Is there a gap in a chain of 4 species with biased exchange?

Each site of an infinite chain has the states |0⟩, |1⟩, |2⟩, |3⟩, and H = Σhᵢ, where hᵢ acts on 2 consecutive sites as P₁ + P₂ + P₃ + P₄ + P₅ + (1/4)P₆, with orthogonal projectors on
P₁: |01⟩ − 2|10⟩
P₂: |02⟩ − 3|20⟩
P₃: |12⟩ − 2|21⟩
P₄: |13⟩ − 2|31⟩
P₅: |23⟩ − 2|32⟩
P₆: the span of |22⟩, |33⟩
Bound Δ, the infimum of the positive spectrum over all finite defects and domain walls between zero-energy states.

Lower bounds on the levels εₘ are rounded down.

The moves conserve the counts N(1), N(2) and N(3). Up to period 3, the repeating patterns on which no term acts are 0, 1, 03 and 003.

On 3 sites, h₁+h₂ splits the strings on which it acts into connected classes. Those with the lowest nonzero levels are:
001 010 100 (and 3 more with this spectrum): [[1,−2,0], [−2,5,−2], [0,−2,4]]/5, eigenvalues 0, 3/5, 7/5
022 202 220: [[7,−6,0], [−6,20,−6], [0,−6,23]]/20, characteristic polynomial 400x³ − 1000x² + 689x − 107, eigenvalues 0.219, 0.863, 1.42
033 (and 1 more with this spectrum): 1/4
122 212 221 (and 3 more with this spectrum): [[9,−8,0], [−8,20,−8], [0,−8,21]]/20, characteristic polynomial 400x³ − 1000x² + 661x − 93, eigenvalues 0.192, 0.804, 1.50
123 132 213 231 312 321: [[2,−2,−2,0,0,0], [−2,5,0,0,−2,0], [−2,0,5,−2,0,0], [0,0,−2,5,0,−2], [0,−2,0,0,5,−2], [0,0,0,−2,−2,8]]/5, eigenvalues 0, 3/5 (×2), 7/5 (×2), 2
130 301 310: [[1,0,−2], [0,1,−2], [−2,−2,8]]/5, eigenvalues 0, 1/5, 9/5
222 (and 1 more with this spectrum): 1/2
230 302 320: [[2,0,−4], [0,1,−3], [−4,−3,17]]/10, characteristic polynomial x(25x² − 50x + 7), eigenvalues 0, (5 − 3√2)/5, (5 + 3√2)/5

Lower bounds. Let εₘ be the least nonzero level of m consecutive terms with open ends. Terms more than 1 apart commute, so their products are ≥ 0, and ‖h‖ ≤ 1. Squaring the block and adding its translates, as Knabe did, then gives Δ ≥ (mεₘ − 1)/(m − 1), which no length below makes positive. A semidefinite program also looks for a γ for which H² − γH splits into positive m-term pieces and positive distant products, so Δ ≥ γ.
m | largest matrix | εₘ ≥ | in the class of | unknowns in the program | γ | seconds
2 | 6 | 0.1514 | 230 | 7 | fails (≈ −0.062) | 0.03
3 | 12 | 0.0959 | 2230 | 91 | none | 0.1
4 | 30 | 0.0632 | 11130 | – | not run | 0.07
5 | 90 | 0.0414 | 111130 | – | not run | 0.2

Upper bounds. H maps a finite defect in such patterns only to other shapes and positions of it, and any positive level among these is at least Δ (z is the Bloch phase per step, tried at ±1). A search of hundreds of defects for low levels gave these examples:
- …000 2 000… only hops, in steps of 1. On it 10H = 10 − 3z − 3z⁻¹. At z = 1 this is 2/5.
- …000 1 000… only hops, in steps of 1. On it 5H = 5 − 2z − 2z⁻¹. At z = 1 this is 1/5.
- …0303 1 0303… and …3030 1 3030… form a closed class, which travels in steps of 2. On it 5H = [[8,−2−2z⁻¹], [−2−2z,2]]. Its rank is 1 at z = 1, with null vector (1, 2), but 2 at z = −1. So a band rises continuously from zero, as about 0.32 times the squared change in wave number.

Hence Δ = 0, and no block of any length could give a positive bound.